Excited levels of the Cornell potential for bottom–charm mesons, bounded by tangent power laws

In the continuum in three dimensions, H = −0.4∇² + V(r), in GeV and GeV⁻¹, for a reduced mass of 1.25, with V(r) = −0.4/r + 0.15r. A level (n,ℓ) has n radial nodes and angular momentum ℓ. Bound (0,5), (1,4), (3,1), (4,0), (0,8), (3,4), (2,8), (8,1) and (0,20), with errors relative to each level's kinetic energy.

Bounds are rounded outwards (lower ones down, upper ones up). Errors and gaps come from the printed numbers.

Here V′ = 0.4/r² + 0.15 is positive, and V″ = −0.8/r³. If V is a convex function of h(r), each tangent c + a h lies below V and bounds every level from below, by min–max. Concavity gives upper bounds. Any contact radius t is valid. The tables round the best t, and give the tangent's a and c, the level in the potential a h, and the bound that results. Errors are measured from the middle of the node count's intervals, in the last table.

For h = −1/r, rV″ + 2V′ = 0.3 is positive, so V is convex in h. Then a = 0.4 + 0.15t² and c = 0.3t. The Coulomb levels give E ≥ c − 0.625a²/N², with N = n + ℓ + 1. This is best where t³V′ = 0.4t + 0.15t³ equals 0.8N².
level | N | t | a | c | level of a h | lower | error
(0,5) | 6 | 5.6 | 5.104 | 1.6800 | −0.4523 | 1.227 | 11%
(1,4) | 6 | 5.6 | 5.104 | 1.6800 | −0.4523 | 1.227 | 31%
(3,1) | 5 | 4.9 | 4.0015 | 1.4700 | −0.4003 | 1.069 | 69%
(4,0) | 5 | 4.9 | 4.0015 | 1.4700 | −0.4003 | 1.069 | 81%
(0,8) | 9 | 7.4 | 8.614 | 2.2200 | −0.5725 | 1.647 | 7.7%
(3,4) | 8 | 6.9 | 7.5415 | 2.0700 | −0.5554 | 1.514 | 50%
(2,8) | 11 | 8.5 | 11.238 | 2.5500 | −0.6523 | 1.897 | 29%
(8,1) | 10 | 8 | 10.00 | 2.4000 | −0.6250 | 1.775 | 84%
(0,20) | 21 | 13.2 | 26.536 | 3.9600 | −0.9980 | 2.962 | 3.4%

For h = r², rV″ − V′ = −1.2/r² − 0.15 is negative, so V is concave in h. Then a = 0.2/t³ + 0.075/t and c = 0.075t − 0.6/t. The oscillator gives E ≤ c + M√(0.4a), with M = 4n + 2ℓ + 3. This is best where t³V′ = 0.4t + 0.15t³ equals 0.2M².
level | M | t | a | c | level of a h | upper | error
(0,5) | 13 | 5.9 | 0.0136857 | 0.3408 | 0.9618 | 1.303 | 4.9%
(1,4) | 15 | 6.6 | 0.012059 | 0.4041 | 1.0418 | 1.446 | 12%
(3,1) | 17 | 7.2 | 0.010953 | 0.4567 | 1.1252 | 1.582 | 25%
(4,0) | 19 | 7.7 | 0.010178 | 0.4996 | 1.2123 | 1.712 | 28%
(0,8) | 19 | 7.7 | 0.010178 | 0.4996 | 1.2123 | 1.712 | 3.1%
(3,4) | 23 | 8.8 | 0.0088162 | 0.5918 | 1.3658 | 1.958 | 17%
(2,8) | 27 | 9.8 | 0.0078656 | 0.6738 | 1.5145 | 2.189 | 10%
(8,1) | 37 | 12.1 | 0.0063112 | 0.8579 | 1.8590 | 2.717 | 23%
(0,20) | 43 | 13.4 | 0.0056801 | 0.9602 | 2.0496 | 3.010 | 1.3%

For h = r, V″ = −0.8/r³ is negative, so V is concave in h. Then a = 0.4/t² + 0.15 and c = −0.8/t. By scaling, E ≤ c + 0.4ε(2.5a)^(2/3), where ε is a node-count bound for −∇² + r.
level | ε | t | a | c | level of a h | upper | error
(0,5) | 6.4931 | 5.9 | 0.161491 | −0.13559 | 1.41874 | 1.2832 | 0.72%
(1,4) | 6.9993 | 6.3 | 0.160078 | −0.12698 | 1.52042 | 1.3935 | 2.0%
(3,1) | 7.4057 | 6.7 | 0.15891 | −0.1194 | 1.6009 | 1.482 | 6.2%
(4,0) | 7.9442 | 7.2 | 0.15772 | −0.1111 | 1.7087 | 1.598 | 9.0%
(0,8) | 8.3982 | 7.6 | 0.156925 | −0.10526 | 1.80026 | 1.6950 | 0.29%
(3,4) | 9.1684 | 8.4 | 0.15567 | −0.0952 | 1.9549 | 1.860 | 2.2%
(2,8) | 10.383 | 9.5 | 0.154432 | −0.08421 | 2.20209 | 2.1179 | 0.83%
(8,1) | 12.4 | 11.4 | 0.15308 | −0.0702 | 2.6145 | 2.545 | 3.4%
(0,20) | 14.553 | 13.4 | 0.15222767 | −0.059701 | 3.057043 | 2.99735 | 0.060%

A validated node count gives the true levels. They are shown with the gap between the best bounds above, the uncertified kinetic energy and mean radius, and the local power 1 + rV″/V′ there:
level | E between | envelope gap | ⟨T⟩ | ⟨r⟩ | power
(0,5) | 1.27976 and 1.27977 | 12% | 0.474 | 5.85 | 0.86
(1,4) | 1.38354 and 1.38355 | 33% | 0.510 | 6.31 | 0.87
(3,1) | 1.4479 and 1.4480 | 76% | 0.546 | 6.65 | 0.89
(4,0) | 1.5453 and 1.5454 | 90% | 0.588 | 7.11 | 0.90
(0,8) | 1.69328 and 1.69329 | 8.0% | 0.600 | 7.65 | 0.91
(3,4) | 1.8455 and 1.8456 | 53% | 0.657 | 8.34 | 0.93
(2,8) | 2.11179 and 2.11180 | 30% | 0.736 | 9.49 | 0.94
(8,1) | 2.5153 and 2.5154 | 87% | 0.881 | 11.3 | 0.96
(0,20) | 2.996741 and 2.996742 | 3.5% | 1.02 | 13.4 | 0.97

Of the eight steps between these levels in order of energy, the envelopes prove (4,0) < (0,8), (3,4) < (2,8) and (8,1) < (0,20). Convexity in −1/r itself (Baumgartner–Grosse–Martin) puts (1,4) above (0,5) and (4,0) above (3,1), in fact by 0.10 and 0.097.